Two strictly correlated electrons in a super-Gaussian cloud with a dome-shaped core

In continuous three-dimensional space, two electrons have a density ρ that is the sum of a part ∝ √(1 − r²/4) for r < 2, holding 1.5, and a part ∝ exp(−r³/125), holding 0.5. Pairs at distance d repel with w = exp(−d/5)/d. V is the least mean repulsion of any plan, a joint distribution of the two positions with density ρ.

Bounds on the repulsion are rounded outwards (lower ones down, upper ones up). Gaps come from the printed numbers.

The distance is at most r₁ + r₂, with equality on opposite sides of the centre. Its mean is therefore at most ∫rρ ≈ 1.5·1.358 + 0.5·4.465 ≈ 4.270, and as w is falling and convex, V ≥ w(∫rρ) ≥ 0.099. Convexity also makes it best to match small radii with large ones, since swapping partners brings two distances closer together whenever one pair has both larger radii. With N(r) the mean number within r, the optimal plan has N(r₁) = t and N(r₂) = 2 − t, for t uniform in (0, 1). The two radii meet at r = 1.58.

To bound its energy, cut t into K equal slices. Since w is convex, a pair's mean repulsion in a slice is at least w at its mean distance (Jensen), and at most the chord of w there, drawn across all distances that the positions' ranges allow (w at the least, if they are unbounded). For K = 5, with the chords from unrounded radii:
t | inner radius | outer radius | mean distance | repulsion ≥ | ≤
0 to 0.2 | 0 to 0.870 | 4.86 to ∞ | 0.648 + 6.06 | 0.0389 | 0.0780
0.2 to 0.4 | 0.870 to 1.11 | 3.03 to 4.86 | 0.999 + 3.98 | 0.0741 | 0.0827
0.4 to 0.6 | 1.11 to 1.29 | 1.86 to 3.03 | 1.205 + 2.143 | 0.1529 | 0.1613
0.6 to 0.8 | 1.29 to 1.44 | 1.71 to 1.86 | 1.368 + 1.783 | 0.1689 | 0.1697
0.8 to 1 | 1.44 to 1.58 | 1.58 to 1.71 | 1.5118 + 1.6467 | 0.1683 | 0.1690

Averaging over the slices, with the last upper bound standing for V in gap/V:
K | V ≥ | V ≤ | gap/V | time
1 | 0.099 | 0.462 | 298% | <0.01 s
2 | 0.115 | 0.261 | 120% | <0.01 s
5 | 0.12062 | 0.13214 | 9.5% | 0.01 s
20 | 0.12162 | 0.12266 | 0.85% | 0.04 s
100 | 0.121719 | 0.121800 | 0.067% | 0.2 s
500 | 0.1217251 | 0.1217330 | 0.0065% | 1 s

The dual certificate is the Kantorovich potential u, with u′(r) = w′(r + f), where f is the partner's radius, and u(∞) = 0. Then u(r₁) + u(r₂) − w(d) is greatest on the plan, where it equals 0.278, so V = ∫ρu − 0.278. Uncertified values:
r | N(r) | f | w(r + f) | u(r) | u(f)
0.32 | 0.010 | 7.85 | 0.024 | 0.277 | 0.026
0.54 | 0.050 | 6.61 | 0.033 | 0.275 | 0.037
0.79 | 0.151 | 5.31 | 0.048 | 0.271 | 0.056
1 | 0.297 | 4.02 | 0.073 | 0.266 | 0.085
1.2 | 0.493 | 1.96 | 0.168 | 0.257 | 0.190
1.3 | 0.611 | 1.85 | 0.169 | 0.248 | 0.200
1.4 | 0.742 | 1.75 | 0.169 | 0.239 | 0.208
1.5 | 0.882 | 1.66 | 0.168 | 0.230 | 0.217
1.6 | 1.030 | 1.56 | 0.168 | 0.222 | 0.225
1.8 | 1.324 | 1.35 | 0.169 | 0.204 | 0.243
3 | 1.597 | 1.11 | 0.107 | 0.123 | 0.262
5.3 | 1.848 | 0.791 | 0.049 | 0.056 | 0.271